Pairing of 22 active spin-½ atoms in shells of a circular trap: quasi-spin bounds

Above two frozen levels, the model keeps five levels at ε = 0, 1, 2, 3, 4 (in model units), with room for 3, 4, 5, 6, 7 time-reversed pairs. Of the 22 spin-½ atoms, one in level 1 and one in level 4 stay unpaired (seniority 2), and their fixed energy 3 is left out. With p_j pairs in level j, and S₊ = Σ S_j₊ creating a pair in any state,
H = 2 p₂ + 4 p₃ + 6 p₄ + 8 p₅ − G S₊S₋, G = 0.08.
Bound the lowest energy E in this sector.

Bounds are rounded outwards (lower ones down, upper ones up), and the terms that go into them to the safe side. Gaps come from the printed numbers, unless stated otherwise.

Blocking leaves Ω = 2, 4, 5, 5, 7 places for 10 pairs. The levels are quasi-spins 1, 2, 5/2, 5/2, 7/2, with S_j₊S_j₋ = p_j(Ω_j − p_j + 1). The Fermi sea p = (2, 4, 4, 0, 0) gives E ≤ 24 − 0.08·(2·1 + 4·1 + 4·2) = 22.88. The total quasi-spin is ≤ 23/2, so its Casimir gives S₊S₋ ≤ 10·14 = 140 and E ≥ 24 − 0.08·140 = 12.8. The state φ that attains 140 fills each level to 10/23, and has energy (10/23)·114 − 11.2 ≤ 38.366.

Schur complement. The state φ draws 10 of 23 places without replacement, so its energy variance is (10·13/22)·[724/23 − (114/23)²] ≤ 40.8387. Orthogonal to φ the quasi-spin is ≤ 21/2, so S₊S₋ ≤ 9·13 and H ≥ 24 − 0.08·117 = 14.64. With φ's energy rounded down, the lower root of (38.3652 − E)(14.64 − E) = 40.8387 gives E ≥ 13.028.

Two-level pieces. Write H as a sum of four pieces, each with one step of the spectrum and a share of G, so that E is at least the sum of their minima. With q pairs above level k, a piece is tridiagonal in q, for two quasi-spins that Perron–Frobenius makes maximal.
k | piece | quasi-spins | q | lowest ≥
1 | 2 q − 0.0008 S₊S₋ | 1, 21/2 | 8 to 10 | 15.9087
2 | 2 q − 0.0192 S₊S₋ | 3, 17/2 | 4 to 10 | 6.7278
3 | 2 q − 0.0584 S₊S₋ | 11/2, 6 | 0 to 10 | −2.1258
4 | 2 q − 0.0016 S₊S₋ | 8, 7/2 | 0 to 7 | −0.1127
Piece 1 has diagonal (15.9088, 17.9048, 19.904) and off-diagonal −0.0008·(√234, √240). Shifted by −15.9087, its pivots are 0.000100, 0.499, 4.0 > 0.
Piece 2 has diagonal (6.8096, 8.56, 10.3872, 12.2912, 14.272, 16.3296, 18.464) and off-diagonal −0.0192·(√390, √720, √924, √960, √810, √480). Shifted by −6.7278, its pivots are 0.0818, 0.0746, 0.103, 2.25, 7.39, 9.56, 12 > 0.
Piece 4 has diagonal (−0.112, 1.8736, 3.8656, 5.864, 7.8688, 9.88, 11.8976, 13.9216) and off-diagonal −0.0016·(√490, √864, √1080, √1120, √990, √720, √364). Shifted by 0.1127, its pivots are 0.000700, 0.194, 3.97, 5.98, 7.98, 9.99, 12.0, 14 > 0.
Summing all four, E ≥ 20.398.

Pair vibrations (RPA). Close the lowest three levels, with eleven pairs and energy 28. Let b = S_j₋/√Ω_j above and S_j₊/√Ω_j below. Then b†b is at most the number of excitations and [b, b†] ≤ 1, so Bogoliubov's sum of squares for true bosons, if stable, still bounds H from below. Give the bosons the coupling 0.07, and bound the other 0.01 of G by the Casimir. The modes solve
2/z + 4/(z − 2) + 5/(z − 4) + 5/(6 − z) + 7/(8 − z) = 1/0.07.
At z = 4.8444 the left side is at most 0.4129 + 1.4063 + 5.9214 + 4.3268 + 2.2183 < 1/0.07, so this chemical potential is stable, and the roots below that are ≤ 0.1253, 2.2907 and 4.8444. Their shifts from the closed levels give the zero-point energy, and the missing pair counts at the chemical potential, so E ≥ 28 − 4.8444 − (0.1253 − 0) − (2.2907 − 2) − (4.8444 − 4) − 0.01·140 ≥ 20.495.

Barta. No off-diagonal element of H is positive, so E is at least the least local energy Hψ/ψ of any ψ > 0. With the amplitude Π x_j^p_j on each placement of the 10 pairs, Hψ/ψ = Σ 2ε_j p_j − G[10 + (Σ p_j/x_j)(Σ (Ω_j − p_j) x_j)]. For x = 1, 1, 0.635, 0.173, 0.142, the five lowest of the 415 fillings p and the highest are
(0, 0, 0, 5, 5): 70 − 0.08·(10 + 64.1131·9.459) ≥ 20.684
(2, 4, 4, 0, 0): 24 − 0.08·(10 + 12.2993·2.494) ≥ 20.746
(2, 0, 0, 5, 3): 54 − 0.08·(10 + 52.0285·7.743) ≥ 20.971
(2, 4, 0, 4, 0): 32 − 0.08·(10 + 29.1214·4.342) ≥ 21.084
(2, 3, 0, 5, 0): 36 − 0.08·(10 + 33.9018·5.169) ≥ 21.180
(0, 0, 5, 0, 5): 60 − 0.08·(10 + 43.0853·7.149) ≥ 34.558
So E ≥ 20.684.

The projected BCS state (S₁₊ + 0.59 S₂₊ + 0.18 S₃₊ + 0.031 S₄₊ + 0.016 S₅₊)¹⁰|blocked⟩/10! has a squared norm of about 1.33×10⁻⁷, the t¹⁰ coefficient of (1 + t)² (1 + 0.3481 t)⁴ (1 + 0.0324 t)⁵ (1 + 0.000961 t)⁵ (1 + 0.000256 t)⁷. It has ⟨p⟩ ≈ 1.98, 3.89, 3.75, 0.270, 0.103 and, from unrounded values, Σ 2ε_j⟨p_j⟩ ≤ 25.23697 and ⟨S₊S₋⟩ ≥ 37.62059, so E ≤ 25.23697 − 0.08·37.62059 ≤ 22.2274. Barta's least and greatest local energies Hψ/ψ for a converged ψ > 0 (415 components, 30 ms) give 22.1880 ≤ E ≤ 22.1881, with ⟨p⟩ ≈ 1.98, 3.89, 3.77, 0.260, 0.0977. That upper bound is a gain of 0.6919 on the sea, of which this projected state misses 5.7%.

The column G = 0.08 gives the gap from each lower bound above to 22.1881, as a share of that gain. The other two use their own gains, and retuned, unrounded bounds.
method | G = 0.02 | G = 0.08 | G = 0.32 | time
Casimir | 9274% | 1357% | 99% | <1 ms
Schur | 13266% | 1324% | 73% | <1 ms
two-level pieces | 569% | 259% | 14% | 0.1 s
bosons | 167% | 245% | 61% | 0.1 s
Barta | 573% | 217% | 12% | 40 ms